Lowest energy at 3/2 flux quanta per cell in a square lattice with plane group p4mm

A spinless charge in the infinite plane has H = (−i∇ − A)² + V, with

V = −0.1 C₁ + 0.5 C₂ − 0.2 C₃
C₁ = cos x + cos y
C₂ = cos x cos y
C₃ = cos 2x cos y + cos x cos 2y

Lengths are in units of a/2π and energies of (2πħ/a)²/2m, for a square of side a. Reciprocal vectors G = (h, j) have integer entries, and |G|² = h² + j². The field B = curl A is uniform, and B times the cell's area is 2π × 3/2. Bound the bottom E₀ of the spectrum.

Bounds are rounded outwards (lower ones down, upper ones up) unless marked ≈, and the factors exp(−X/2) and √(1 − exp(−X)) below are rounded up. Percentages come from the printed numbers.

The cell's area is 4π², so B ≈ 0.23873, and without V the Landau levels are (2n + 1)B. Term by term V ≥ −(0.1×2 + 0.5×1 + 0.2×2) = −1.1, and subdividing the cell proves V ≥ v = −0.501. Hence E₀ ≥ B + v ≥ −0.2623. By the diamagnetic inequality, E₀ is also at least its value with no field, which plane waves put above −0.0383. To mix the two, let K = (−i∇ − A)² ≥ B and write H = 0.7K + (0.3K + V). The bracket is at least the bottom of −0.3∇² + V, which plane waves put above −0.1042. So E₀ ≥ 0.7B − 0.1042 ≥ 0.0629, better than either.

Let P project on the lowest Landau level. It turns a wave exp(iG·r) into exp(−X/2) times a unitary, with X = |G|²/2B. These are the waves of V and V²:

wave | G² | sum of coefficients' sizes ≤ | X | exp(−X/2) ≤
C₁ | 1 | 2 | 2.094 | 0.351
C₂ | 2 | 1 | 4.19 | 0.124
C₃ | 5 | 2 | 10.5 | 0.006
C₄ = cos 2x + cos 2y | 4 | 2 | 8.38 | 0.016
C₅ = cos 2x cos 2y | 8 | 1 | 16.8 | 0.001
C₆ = cos 3x + cos 3y | 9 | 2 | 18.8 | 0.001
C₇ = cos 3x cos y + cos x cos 3y | 10 | 2 | 20.9 | 0.001
C₈ = cos 3x cos 2y + cos 2x cos 3y | 13 | 2 | 27.2 | 0.001
C₉ = cos 4x + cos 4y | 16 | 2 | 33.5 | 0.001
C₁₀ = cos 3x cos 3y | 18 | 1 | 37.7 | 0.001
C₁₁ = cos 4x cos 2y + cos 2x cos 4y | 20 | 2 | 41.9 | 0.001

So ‖PVP‖ ≤ 0.2×0.351 + 0.5×0.124 + 0.4×0.006 = 0.1346. Each wave leaks out of the level with amplitude √(1 − exp(−X)), so the squared coupling to higher levels is at most (0.2×0.937 + 0.5×0.993 + 0.4×1)² ≤ 1.175. It's also at most ‖PV²P‖, and
V² = 0.0925 − 0.1 C₁ + 0.08 C₂ − 0.1 C₃ + 0.0975 C₄ + 0.1025 C₅ − 0.05 C₆ + 0.04 C₇ − 0.05 C₈ + 0.01 C₉ + 0.02 C₁₀ + 0.01 C₁₁
makes that at most 0.0925 + 0.2×0.351 + 0.08×0.124 + 0.2×0.006 + 0.195×0.016 + 0.1025×0.001 + 0.1×0.001 + 0.08×0.001 + 0.1×0.001 + 0.02×0.001 + 0.02×0.001 + 0.02×0.001 ≤ 0.178. The two blocks of H are at least B − 0.1346 ≥ 0.10413 and 3B + v ≥ 0.21519. The 2×2 matrix with that diagonal and squared coupling 0.178 gives E₀ ≥ −0.2659, which is no improvement. From above, the level's Gaussian state damps each wave by exp(−X). Centred at (0, 0)π, where C₁ ≈ 2.00, C₂ ≈ 1.00 and C₃ ≈ 2.00, it gives E₀ ≤ 0.2217.

The unitaries for (1, 0) and (0, 1) commute up to exp(±2πi × 2/3), so they reduce to 3×3 clock and shift matrices, times phases exp(iθ₁) and exp(iθ₂). Now let P keep N levels. At each θ, Ritz's method gives an upper bound. Any E < (2N + 1)B + v is a lower one if no eigenvalue falls below it on subtracting [PV²P − (PVP)²]/[(2N + 1)B + v − E] (Schur). The best state's energy is stationary in θ, so a grid of half-spacing δ misses it by at most ½Σ|V(G)|(|h| + |j|)²δ² ≈ 2.90δ², an allowance that the lower bounds include.

N | (2N + 1)B + v | E₀ ≥ | E₀ ≤ | width/(B − E₀) | allowance for θ | time
1 | 0.22 | −0.1303 | 0.1718 | 339% | 0.0011 | 3.0 s
2 | 0.69 | 0.0552 | 0.1662 | 125% | 0.0011 | 2.7 s
4 | 1.65 | 0.1334 | 0.1658 | 36% | 0.0011 | 3.5 s
8 | 3.56 | 0.1469 | 0.1514 | 5.1% | 0.0011 | 4.5 s
20 | 9.29 | 0.1484 | 0.1496 | 1.3% | 0.0011 | 12 s

So 0.1484 ≤ E₀ ≤ 0.1496, and the lattice lowers the energy by between 0.0891 and 0.0904. The table's percentages take B − E₀ as 0.0891. The lowest level's upper bound alone finds 75% of the proved 0.0891. At other fields:

flux quanta | B | E₀ | B − E₀
0 | 0 | [−0.0383, −0.0382] | [0.0382, 0.0383]
1 | 0.15915 | [0.0769, 0.0772] | [0.0819, 0.0823]
3/2 | 0.23873 | [0.1484, 0.1496] | [0.0891, 0.0904]
4 | 0.63662 | [0.4603, 0.4605] | [0.1761, 0.1764]